Is the CCSD density matrix that of any state? The cyanate ion (NCO⁻) with C–N at 2.4 Å, (8e, 8o)

The model geometry is linear, with these bond lengths in Å: C–O 1.22; C–N 1.19. From there C–N is set to 2.4 Å, the pieces moving rigidly. H is the Coulomb Hamiltonian of 8 electrons in the 8 natural orbitals of a ¹A₁ CASSCF/cc-pVDZ solution, with 7 inner orbitals (5 a₁, 1 b₁, 1 b₂) kept full. This finite model is defined by its integrals in double precision, and its lower bounds say nothing about the continuum.

Orbitals (C2v labels; main atomic weights):
1 (a₁): σ(C–O); O 2p 60%, C 2s 23%
2 (a₁): mixed σ; C 2s 51%, C 2p 34%
3 (b₁), 4 (b₂): π(C–N); N 2p 86%, C 2p 10%
5 (a₁): N 2pσ
6 (b₁), 7 (b₂): π*(C–O, C–N); C 2p 63%, O 2p 16%
8 (a₁): σ*(C–O); C 2p 40%, O 2p 21%, C 2s 14%, non-valence 11%

The determinant Φ with occupations |22220000⟩ lies at −166.8688 hartree. E is H's lowest singlet eigenvalue, in millihartree (mEh) from there, and −E will be called the correlation energy. Which positivity conditions do the CCSD moments break, and does that take the CCSD energy below E?

Energy bounds are rounded outwards (lower ones down, upper ones up), and the Hartree–Fock, MP2, CCSD and CCSD(T) energies towards E. The bounds' gaps, and the percentages that follow, come from the printed numbers.

⟨H⟩ is linear in the one- and two-electron density matrices (the moments), so its minimum under conditions that every state obeys is a lower bound, here certified in interval arithmetic. The minimizing moments are called the optimum. With annihilators a, occupations n = a†a and their total N, ⟨B†B⟩ ≥ 0 for any linear combination B of monomials aa (D), a†a† (Q) or a†a (G). For aaa (T1) or a†aa (T2), the three-electron terms cancel in ⟨B†B + BB†⟩ ≥ 0. The moments are spin-invariant, and obey the sum rules ⟨X(N − 8)⟩ = ⟨XS_z⟩ = 0 for X = 1 or a†a.

Full CI (492 ¹A₁ functions) gives a state Ψ with the leading weights |22220000⟩ 0.795, |22202000⟩ 0.035, |22022000⟩ 0.035, |22110110⟩ 0.031, |21121100⟩ 0.019, |21211010⟩ 0.019. Another singlet lies only about 36 mEh higher, so an optimum may resemble a mixture of states more than Ψ. Ψ proves E ≤ −133.24 and is numerically exact, so a lower bound's gap to that is its own slack. MP2, CCSD (iterated from the CISD amplitudes) and CCSD(T) are floating-point values for the same H, on the restricted Hartree–Fock solution that Φ relaxes to. Its HOMO–LUMO gap is 0.41 hartree. In mEh from Φ, it lies at −29.58, MP2 at −88.66, CCSD at −121.08 and CCSD(T) at −135.12. Counted from Hartree–Fock, as is usual, the correlation energy would be only 103.66 mEh, and the shares of −E below would be 1.3 times as large.

The CCSD moments are symmetrized matrix elements between its left (Λ) and right states. They obey the sum rules and give its energy, but since the two states differ, squares need not be positive. Like the optima, they are uncertified. In this selection, n with no arrow counts both spins, and S is an orbital's spin.
rounded mean of | Ψ | CCSD | DQG+T1+T2 | DQG
n₁ | 1.989 | 1.990 | 1.989 | 1.984
n₂ | 1.931 | 1.929 | 1.904 | 1.888
n₃, n₄ | 1.819 | 1.862 | 1.776 | 1.746
n₅ | 0.200 | 0.219 | 0.264 | 0.307
n₆, n₇ | 0.115 | 0.064 | 0.140 | 0.157
n₈ | 0.011 | 0.011 | 0.012 | 0.015
a†₅↑a†₅↓a₃↓a₃↑ | −0.175 | −0.189 | −0.186 | −0.204
a†₆↑a†₆↓a₃↓a₃↑ | −0.115 | −0.085 | −0.109 | −0.146
a†₆↑a†₆↓a₂↓a₂↑ | −0.064 | −0.066 | −0.071 | −0.106
S₃·S₆ | −0.039 | −0.026 | −0.053 | −0.047
S₂·S₅ | −0.024 | −0.029 | −0.039 | −0.040

An eigenvalue is the least value of a condition's mean square over B with coefficients of norm 1. For the CCSD moments:
condition | eigenvalue | its operator B
D | −0.00078 | 0.70 a₆↓a₆↑ + 0.70 a₇↓a₇↑ + 0.10 a₂↓a₂↑ + …
Q | −0.00067 | 0.71 a†₃↑a†₄↓ + 0.71 a†₃↓a†₄↑ + …
G | −0.0018 | 0.49 a†₂↑a₅↑ + 0.49 a†₂↓a₅↓ − 0.35 a†₃↑a₆↑ − 0.35 a†₃↓a₆↓ + 0.35 a†₄↑a₇↑ + …
T1 | −0.00023 | 0.58 a₈↑a₂↓a₂↑ + 0.57 a₈↑a₂↓a₁↑ − 0.45 a₈↑a₂↑a₁↓ − 0.30 a₈↑a₁↓a₁↑ − 0.13 a₈↓a₂↑a₁↑ + …
T2 | −0.0036 | 0.32 n₅↓a₅↑ + 0.28 a†₃↑a₆↑a₂↑ − 0.28 a†₄↑a₇↑a₂↑ + 0.27 n₆↓a₅↑ + 0.27 n₇↓a₅↑ + …

CCSD violates D, for example on orbitals 3, 4 [π(C–N)] and 6, 7 [π*(C–O, C–N)]. Take B₁ = a₄↑a₃↑ and B₂ = a₇↑a₆↑.
rounded mean of | Ψ | CCSD
B₁†B₁ = n₃↑n₄↑ | 0.8359 | 0.8643
B₂†B₂ = n₆↑n₇↑ | 0.0137 | 0.0029
B₁†B₂ = a†₃↑a†₄↑a₇↑a₆↑ | 0.0713 | 0.0552
In the last column the cross term's size exceeds the Cauchy–Schwarz limit √(0.8643×0.0029) = 0.0501. For B = B₁ − 13B₂, ⟨B†B⟩ = 0.8643 + 169×0.0029 − 26×0.0552 = −0.0808, against 1.2974 in Ψ.

CCSD violates Q, for example on orbitals 3, 4 [π(C–N)] and 6, 7 [π*(C–O, C–N)]. Take B₁ = a†₆↑a†₇↑ and B₂ = a†₃↑a†₄↑.
rounded mean of | Ψ | CCSD
B₁†B₁ = (1−n₆↑)(1−n₇↑) = 1 − n₆↑ − n₇↑ + n₆↑n₇↑ | 0.8984 | 0.9388
B₂†B₂ = (1−n₃↑)(1−n₄↑) = 1 − n₃↑ − n₄↑ + n₃↑n₄↑ | 0.0168 | 0.0026
B₁†B₂ = a₇↑a₆↑a†₃↑a†₄↑ = a†₃↑a†₄↑a₇↑a₆↑ | 0.0713 | 0.0552
In the last column the cross term's size exceeds the Cauchy–Schwarz limit √(0.9388×0.0026) = 0.0494. For B = B₁ − 14B₂, ⟨B†B⟩ = 0.9388 + 196×0.0026 − 28×0.0552 = −0.0972, against 2.1948 in Ψ.

CCSD violates G, for example on orbitals 3, 4 [π(C–N)] and 6, 7 [π*(C–O, C–N)]. Take B₁ = a†₆↑a₄↓ and B₂ = a†₃↑a₇↓.
rounded mean of | Ψ | CCSD
B₁†B₁ = n₄↓(1−n₆↑) = n₄↓ − n₄↓n₆↑ | 0.8703 | 0.9030
B₂†B₂ = (1−n₃↑)n₇↓ = n₇↓ − n₃↑n₇↓ | 0.0184 | 0.0042
B₁†B₂ = a†₄↓a₆↑a†₃↑a₇↓ = −a†₃↑a†₄↓a₇↓a₆↑ | −0.0875 | −0.0656
In the last column the cross term's size exceeds the Cauchy–Schwarz limit √(0.9030×0.0042) = 0.0616. For B = B₁ + 12B₂, ⟨B†B⟩ = 0.9030 + 144×0.0042 − 24×0.0656 = −0.0666, against 1.4199 in Ψ.

The lower bounds L are:
conditions | L | gap over −E | seconds
DQ | −1634.39 | 1127% | 0.1
DQG | −167.09 | 25% | 0.2
DQG+T1 | −149.62 | 12% | 0.5
DQG+T1+T2 | −141.86 | 6.5% | 2.6
Each comes with an identity ⟨H⟩ − L = a sum of squares, which holds for any moments that obey the sum rules. Split by condition, the certificates found give, in mEh:
certificate | moments | D | Q | G | T1 | T2 | rounding | ⟨H⟩ − L
DQ | Ψ | 765.86 | 735.27 | – | – | – | 0.02 | 1501.15
DQ | CCSD | 798.75 | 714.56 | – | – | – | 0.00 | 1513.31
DQG | Ψ | 3.28 | 5.88 | 24.69 | – | – | 0.00 | 33.85
DQG | CCSD | 4.14 | 5.65 | 36.23 | – | – | −0.01 | 46.01
DQG+T1 | Ψ | 1.22 | 0.61 | 9.29 | 5.25 | – | 0.01 | 16.38
DQG+T1 | CCSD | 1.75 | 0.46 | 20.30 | 6.04 | – | −0.01 | 28.54
DQG+T1+T2 | Ψ | 0.96 | 0.21 | 2.68 | 0.72 | 4.04 | 0.01 | 8.62
DQG+T1+T2 | CCSD | 1.88 | 0.19 | 7.27 | 1.24 | 10.21 | −0.01 | 20.78

CCSD is at least 12.16 mEh above E (about 9.1% of −E), although no state has its moments. CCSD(T) lies within the last pair of printed bounds, which do not say on which side of E it is. MP2 is at least 44.58 mEh above E (about 33% of −E).